Three different atoms in a one-dimensional trap

Atoms A, B and C of masses 1, 1 and 6 move on a continuous line, each in a harmonic trap with ħ = ω = 1. Pairs repel by gδ(x − x′), with g(AB) = 5, g(AC) = 2 and g(BC) = 0.5. E is the second level of even parity of the internal motion, without the centre of mass's ½.

Bounds are rounded outwards (lower ones down, upper ones up). Gaps come from the printed numbers.

In mass-scaled coordinates this is a plane oscillator, where a pair of reduced mass μ makes a δ line of strength γ = g√μ: 5√(1/2) = 3.5355 for AB, 2√(6/7) = 1.8516 for AC and 0.5√(6/7) = 0.46291 for BC. Each ordering fills a wedge of angle φ, with cos²φ = (1/2) × (6/7)/1² = 3/7 (49.11°) for BAC, cos²φ = (1/2) × (6/7)/1² = 3/7 (49.11°) for ABC and cos²φ = (6/7) × (6/7)/6² = 1/49 (81.79°) for ACB. Free levels are 1, 3, 3, 3, 5, 5, 5, 5, …, and hard cores on all three pairs give 1 + 180°/49.11° in BAC, so 3 ≤ E ≤ 4.666.

In the free states with (2, 0), (1, 1) and (0, 2) quanta along and across AB, √π V = 3.5355 × [[1, 0, 0], [0, 0, 0], [0, 0, 1/2]] + 1.8516 × [[17/49, 0.1000, 18/49], [0.1000, 36/49, 0.2499], [18/49, 0.2499, 41/98]] + 0.46291 × [[17/49, −0.1000, 18/49], [−0.1000, 36/49, −0.2499], [18/49, −0.2499, 41/98]] ≈ [[4.338, 0.139, 0.850], [0.139, 1.700, 0.347], [0.850, 0.347, 2.736]], with eigenvalues 1.588, 2.457 and 4.728, so first order estimates 3 + 1.588/√π = 3.896.

Weinstein weakens each line by letting it act on only n Hermite modes. With G their free resolvent, each negative eigenvalue of 1/γ + G(ε) is a level lifted above ε. Take ε = 3.08 and the mode exp(−x²/2), which leaves 2.58 for the motion across. On one line G = Γ(−1.04)/2Γ(−0.54) = −3.4546. Between lines √π G = Σⱼ C(2j, j) 4⁻ʲ cos²ʲφ/(2j + 1 − ε):
AB and AC: −1/2.08 − (3/14)/0.08 + (27/392)/1.92 + (135/5488)/3.92 + 0.00922/5.92 + …, so the whole series gives G = −1.7574
AB and BC: −1/2.08 − (3/14)/0.08 + (27/392)/1.92 + (135/5488)/3.92 + 0.00922/5.92 + …, so G = −1.7574
AC and BC: −1/2.08 − (1/98)/0.08 + (3/19208)/1.92 + 2.66×10⁻⁶/3.92 + 4.74×10⁻⁸/5.92 + …, so G = −0.3432.
On AB, AC and BC, 1/γ + G = [[0.2828 − 3.4546, −1.7574, −1.7574], [−1.7574, 0.5401 − 3.4546, −0.3432], [−1.7574, −0.3432, 2.1602 − 3.4546]], with eigenvalues −5.40, −1.91 and −0.069. Of four free levels under 3.08, one can stay, so E ≥ 3.08. At 3.13, [[−1.805, −1.169, −1.169], [−1.169, −1.548, −0.309], [−1.169, −0.309, 0.072]] lifts two of four, too few.

Rayleigh–Ritz with polynomials in each wedge's polar coordinates gives upper bounds. Gaps are relative to the shift from 3, about 0.599.
n | trial functions | lower | upper | gap | time
1 | hard cores | 3.08 | 4.67 | 265% | 60 ms
2 | 19 | 3.597 | 3.632 | 5.8% | 70 ms
4 | 61 | 3.598688 | 3.598745 | 0.0095% | 90 ms
8 | 127 | 3.5987116 | 3.5987160 | 0.00073% | 0.12 s
16 | 271 | 3.5987146 | 3.5987159 | 0.00022% | 0.27 s
32 | 433 | 3.59871543 | 3.59871586 | 7.2×10⁻⁵% | 0.67 s
So 3.59871543 ≤ E ≤ 3.59871586. Eight modes give 3.011 without AB (whose trial ⟨V⟩ is 0.060), 3.174 without AC (whose trial ⟨V⟩ is 0.134) and 3.469 without BC (whose trial ⟨V⟩ is 0.119).

The same methods enclose the other low levels of this symmetry.
level | free | bounds (lower at n = 8) | all cores hard
lowest | 1 | [2.27956, 2.28053] | 1 + 180°/81.79° ≈ 3.201 in ACB
third | 3 | [3.81118, 3.81140] | 1 + 180°/49.11° ≈ 4.665 in ABC
fourth | 3 | [4.1899, 4.1924] | 3 + 180°/81.79° ≈ 5.201 in ACB
fifth | 5 | [5.044062, 5.044063] | 1 + 360°/81.79° ≈ 5.402 in ACB
sixth | 5 | [5.556307, 5.556320] | 3 + 180°/49.11° ≈ 6.665 in BAC

Scaling all couplings:
g(AB), g(AC), g(BC) | lower at n = 16 | upper
0.5, 0.2, 0.05 | 3.0889453 | 3.0889457
2.5, 1, 0.25 | 3.3870168 | 3.3870182
10, 4, 1 | 3.820686 | 3.820698
50, 20, 5 | 4.3635036 | 4.3635104